Bound states of a waveguide junction with three leads

· · · ← A → · ·
· · · · B · · ·
· · · · C · D ·
· · E · F G H I
J K L M N O P ·
↓ · Q R · · S ·
· · T · · · · ·

The lettered columns are 2, 2, 2, 3, 3, 2, 2 and 2 wide, and the rows, from the top, 3, 2, 3, 2, 3, 2 and 3 high. Each arrow continues its row or column to infinity. With hard walls, bound the eigenvalues λₙ of −∇² below the continuum.

Bounds are rounded outwards (lower ones down, upper ones up). Gaps and binding energies come from the printed numbers.

The leads are 2 and 3 wide, so the continuum's edge is π²/9 = 1.096623. Cutting off the leads and separating these pieces, with Neumann conditions on all sides that aren't entirely wall, can only lower any level that lies below the edge:

piece | size | hard on | levels/π²
A | 3×3 | top | 0 + (1/6)² = 1/36; too high: (1/3)² + (1/6)² = 5/36
BC | 3×5 | left, right | too high: (1/3)² + 0 = 1/9
D | 2×3 | left, right, top | too high: (1/2)² + (1/6)² = 5/18
E | 2×2 | left, right, top | too high: (1/2)² + (1/4)² = 5/16
FGHI | 9×2 | left, right | (1/9)² + 0 = 1/81; (2/9)² + 0 = 4/81; too high: (1/3)² + 0 = 1/9
J | 2×3 | left, top | (1/4)² + (1/6)² = 13/144; too high: (1/4)² + (1/2)² = 5/16
K | 2×3 | bottom, top | too high: 0 + (1/3)² = 1/9
LMNOP | 12×3 | right | (1/24)² + 0 = 1/576; (1/8)² + 0 = 1/64; (5/24)² + 0 = 25/576; (7/24)² + 0 = 49/576; too high: (1/24)² + (1/3)² = 65/576
QR | 5×2 | left, right | (1/5)² + 0 = 1/25; too high: (2/5)² + 0 = 4/25
S | 2×2 | left, right, bottom | too high: (1/2)² + (1/4)² = 5/16
T | 2×3 | left, right, bottom | too high: (1/2)² + (1/6)² = 5/18

With nine values below 1/9, at most nine levels lie there. Hard walls around FGHNOP (7×5, with 74/1225) and LMQR (5×5, with 2/25) prove at least two.

Cut each lead off. A hard wall at the cut raises the levels. A Robin wall with the coefficient κ = √(t − ε), where t is that lead's threshold, can only lower any level that lies below the energy ε. With ε at the edge, finite elements (Lehmann–Goerisch from below, Ritz from above) bracket the count:

lead kept, in widths | Robin levels ≥ | hard levels ≤ | count | time
0 | 0.5168, 0.6318, 0.6843, 0.9679, 1.173 | 0.5169, 0.6324, 0.9678, 1.166 | 3 to 4 | 0.4 s
1/2 | 0.5168, 0.6319, 0.8411, 0.9682, 1.174 | 0.5169, 0.6321, 0.9419, 0.9724, 1.180 | 4 | 0.7 s
3/2 | 0.5168, 0.6319, 0.8789, 0.9686, 1.160 | 0.5169, 0.6321, 0.8850, 0.9690, 1.176 | 4 | 0.8 s

Putting ε at each level gives the lower bounds below, and trial tails that decay at the rate κ give the upper ones. Binding is the edge minus the upper bound.

n | widest lead's κ | lower | upper | binding/edge | gap/binding
1 | 0.7613 | 0.516845 | 0.516856 | 52.9% | 0.0019%
2 | 0.6815 | 0.631986 | 0.631997 | 42.4% | 0.0024%
3 | 0.4633 | 0.881797 | 0.881858 | 19.6% | 0.028%
4 | 0.3574 | 0.968795 | 0.968819 | 11.7% | 0.019%

So exactly four levels lie below the edge. The maps give the trial probabilities in percent (uncertified), with the sign of ψ, or ± where both signs matter.

n = 1, with under 1% in the leads:
 ·  ·  ·  · <1  ·  ·  ·
 ·  ·  ·  · <1  ·  ·  ·
 ·  ·  ·  ·  1  · <1  ·
 ·  · <1  · 15 13  4 <1
<1 <1  1  4 28 26  7  ·
 ·  · <1  1  ·  · <1  ·
 ·  · <1  ·  ·  ·  ·  ·

n = 2, with under 1% in the leads:
  ·   ·   ·   ·  <1   ·   ·   ·
  ·   ·   ·   ·  <1   ·   ·   ·
  ·   ·   ·   ·  <1   ·  <1   ·
  ·   ·  <1   ·  −1  −2  −1  <1
 <1  +3 +27 +39  ±2  −3  −1   ·
  ·   ·  +8 +13   ·   ·  <1   ·
  ·   ·  <1   ·   ·   ·   ·   ·

n = 3, with 23% in the leads:
  ·   ·   ·   · +59   ·   ·   ·
  ·   ·   ·   · +15   ·   ·   ·
  ·   ·   ·   ·  +3   ·  <1   ·
  ·   ·  <1   ·  <1  <1  <1  <1
 <1  <1  <1  <1  <1  <1  <1   ·
  ·   ·  <1  <1   ·   ·  <1   ·
  ·   ·  <1   ·   ·   ·   ·   ·

n = 4, with under 1% in the leads:
  ·   ·   ·   ·  −1   ·   ·   ·
  ·   ·   ·   ·  <1   ·   ·   ·
  ·   ·   ·   ·  +4   ·  <1   ·
  ·   ·  <1   · +14  −6 −12  <1
 <1  −2  −4  ±4 +23 −12 −17   ·
  ·   ·  −1  <1   ·   ·  <1   ·
  ·   ·  <1   ·   ·   ·   ·   ·